A one-dimensional mixture of two Bose gases and three Fermi gases with contact repulsion

Spinless particles fill an infinite line, with ħ = 1, total density 1 and pair potentials λc δ(x − x′). We bound the ground-state energy per particle, E, at λ = 0.02, 0.1, 0.5 and 10.

Species | Density | Mass | c with A | c with B | c with C | c with D | c with E
A (boson) | 0.4 | 1 | 3 | 3 | 0 | 2 | 2
B (boson) | 0.1 | 1 | 3 | 5 | 3 | 0 | 1
C (fermion) | 0.3 | 0.5 | 0 | 3 | – | 3 | 1
D (fermion) | 0.1 | 2 | 2 | 0 | 3 | – | 1
E (fermion) | 0.1 | 2 | 2 | 1 | 1 | 1 | –

Bounds on E and e(γ) are rounded outwards (lower ones down, upper ones up). Gaps come from the printed numbers.

A Lieb–Liniger gas of density n, inverse mass μ and coupling g has the energy density μn³e(γ)/2, with γ = g/(μn). Here e rises from γ at weak coupling to π²/3, and is enclosed from its integral equation, at the unrounded γ. The lowest state of any symmetry is bosonic, so this is a lower bound for any set of species that share μ and g. Split H into such pieces, where the μ's of those that hold a species add to at most its 1/mass, and the g's of those that hold a pair to at most its λc. The pieces' energies add to a lower bound. Like fermions never meet, so their coupling counts as ∞.

λ | Piece | n | μ | g | γ | e(γ) ≥ | Energy
0.02 | ABE | 0.6 | 0.17 | 0.02 | 0.196 | 0.16171 | 0.00297
0.02 | ADE | 0.6 | 0.1 | 0.02 | 0.333 | 0.25880 | 0.00280
0.02 | AB | 0.5 | 0.726 | 0.02 | 0.0551 | 0.049804 | 0.00226
0.02 | BC | 0.4 | 0.019 | 0.06 | 7.89 | 2.1361 | 0.00130
0.02 | CD | 0.4 | 0.018 | 0.06 | 8.33 | 2.1773 | 0.00125
0.02 | CE | 0.4 | 0.0058 | 0.02 | 8.62 | 2.2027 | 0.00041
0.02 | C | 0.3 | 1.9572 | ∞ | ∞ | 3.2898 | 0.08692
0.02 | D | 0.1 | 0.382 | ∞ | ∞ | 3.2898 | 0.00063
0.02 | E | 0.1 | 0.2242 | ∞ | ∞ | 3.2898 | 0.00037
So E ≥ 0.0989. Unused coupling: AB 0.02, AD 0.02.
0.1 | ABE | 0.6 | 0.25 | 0.1 | 0.667 | 0.4640 | 0.01253
0.1 | ADE | 0.6 | 0.23 | 0.1 | 0.725 | 0.4963 | 0.01233
0.1 | AB | 0.5 | 0.52 | 0.1 | 0.385 | 0.2928 | 0.00952
0.1 | BC | 0.4 | 0.094 | 0.3 | 7.98 | 2.144 | 0.00645
0.1 | CD | 0.4 | 0.088 | 0.3 | 8.52 | 2.194 | 0.00618
0.1 | CE | 0.4 | 0.02 | 0.1 | 12.5 | 2.461 | 0.00158
0.1 | C | 0.3 | 1.798 | ∞ | ∞ | 3.289 | 0.07983
0.1 | D | 0.1 | 0.182 | ∞ | ∞ | 3.289 | 0.00030
So E ≥ 0.1287. Unused coupling: AB 0.1, AD 0.1.
0.5 | ABE | 0.6 | 0.2 | 0.39 | 3.25 | 1.415 | 0.0306
0.5 | ADE | 0.6 | 0.25 | 0.5 | 3.33 | 1.435 | 0.0387
0.5 | BCE | 0.5 | 0.021 | 0.11 | 10.5 | 2.343 | 0.0031
0.5 | AB | 0.5 | 0.548 | 0.61 | 2.23 | 1.126 | 0.0386
0.5 | BC | 0.4 | 0.231 | 1.39 | 15.0 | 2.573 | 0.0190
0.5 | CD | 0.4 | 0.246 | 1.5 | 15.2 | 2.581 | 0.0203
0.5 | CE | 0.4 | 0.027 | 0.388 | 35.9 | 2.953 | 0.0026
0.5 | C | 0.3 | 1.475 | ∞ | ∞ | 3.289 | 0.0655
0.5 | D | 0.1 | 0.004 | ∞ | ∞ | 3.289 | 7×10⁻⁶
0.5 | E | 0.1 | 0.002 | ∞ | ∞ | 3.289 | 3×10⁻⁶
So E ≥ 0.218. Unused coupling: AB 0.5, AD 0.5, AE 0.11, CE 0.002.
10 | ABE | 0.6 | 0.23 | 8.1 | 58.7 | 3.076 | 0.0764
10 | ADE | 0.6 | 0.269 | 10 | 62.0 | 3.087 | 0.0897
10 | AB | 0.5 | 0.5 | 11.9 | 47.6 | 3.030 | 0.0947
10 | BC | 0.4 | 0.269 | 30 | 279 | 3.243 | 0.0279
10 | CD | 0.4 | 0.231 | 30 | 325 | 3.249 | 0.0240
10 | C | 0.3 | 1.5 | ∞ | ∞ | 3.289 | 0.0666
10 | E | 0.1 | 0.001 | ∞ | ∞ | 3.289 | 2×10⁻⁶
So E ≥ 0.379. Unused coupling: AB 10, AD 10, AE 1.9, BE 1.9, CE 10.

From above, a group of species shares one Lieb–Liniger wavefunction, with μ averaged over its particles and g over its pairs. Groups that overlap are independent, and add the mean field λc n n′ for each two of their species. Separate domains divide the line; n is then the density inside one, and its energy is weighted by its share.

λ | Group | Domain (share) | n | μ | g | γ | e(γ) ≤ | Energy
0.02 | AB | 1 (1) | 0.5 | 1 | 0.0616 | 0.123 | 0.1059 | 0.00662
0.02 | C | 1 (1) | 0.3 | 2 | ∞ | ∞ | 3.290 | 0.08883
0.02 | D | 1 (1) | 0.1 | 0.5 | ∞ | ∞ | 3.290 | 0.00082
0.02 | E | 1 (1) | 0.1 | 0.5 | ∞ | ∞ | 3.290 | 0.00082
Mean field adds 0.00780, so E ≤ 0.1049.
0.1 | AB | 1 (1) | 0.5 | 1 | 0.308 | 0.616 | 0.4351 | 0.02719
0.1 | C | 1 (1) | 0.3 | 2 | ∞ | ∞ | 3.290 | 0.08883
0.1 | D | 1 (1) | 0.1 | 0.5 | ∞ | ∞ | 3.290 | 0.00082
0.1 | E | 1 (1) | 0.1 | 0.5 | ∞ | ∞ | 3.290 | 0.00082
Mean field adds 0.03900, so E ≤ 0.1567.
0.5 | A | 1 (0.76) | 10/19 | 1 | 1.5 | 2.85 | 1.312 | 0.0727
0.5 | C | 1 (0.76) | 15/38 | 2 | ∞ | ∞ | 3.290 | 0.1538
0.5 | B | 2 (0.24) | 5/12 | 1 | 2.5 | 6.00 | 1.919 | 0.0167
0.5 | D | 2 (0.24) | 5/12 | 0.5 | ∞ | ∞ | 3.290 | 0.0143
0.5 | E | 2 (0.24) | 5/12 | 0.5 | ∞ | ∞ | 3.290 | 0.0143
Mean field adds 0.0417, so E ≤ 0.314.
10 | A | 1 (0.71) | 40/71 | 1 | 30 | 53.3 | 3.057 | 0.1941
10 | C | 1 (0.71) | 30/71 | 2 | ∞ | ∞ | 3.290 | 0.1762
10 | B | 2 (0.17) | 10/17 | 1 | 50 | 85.0 | 3.141 | 0.0543
10 | D | 2 (0.17) | 10/17 | 0.5 | ∞ | ∞ | 3.290 | 0.0285
10 | E | 3 (0.12) | 5/6 | 0.5 | ∞ | ∞ | 3.290 | 0.0571
So E ≤ 0.511.

Method | λ = 0.02 | λ = 0.1 | λ = 0.5 | λ = 10
E ≥, pieces of one species (0.04 s per λ) | 0.0948 | 0.1076 | 0.140 | 0.191
E ≥, pieces of up to two species (0.1 s) | 0.0978 | 0.1221 | 0.199 | 0.339
E ≥, pieces of up to three species (0.2 s) | 0.0989 | 0.1287 | 0.218 | 0.379
E ≥, pieces of up to four species (0.2 s) | 0.0989 | 0.1287 | 0.218 | 0.379
E ≥, pieces of up to five species (0.2 s) | 0.0989 | 0.1287 | 0.218 | 0.379
E ≤, all independent | 0.1051 | 0.1587 | 0.396 | 5.292
E ≤, one group | 1.9740 | 1.9740 | 1.974 | 1.974
E ≤, all apart | 0.3939 | 0.5761 | 0.960 | 1.728
E ≤, best grouping | 0.1049 | 0.1567 | 0.314 | 0.511
best gap/upper bound | 5.7% | 18% | 31% | 26%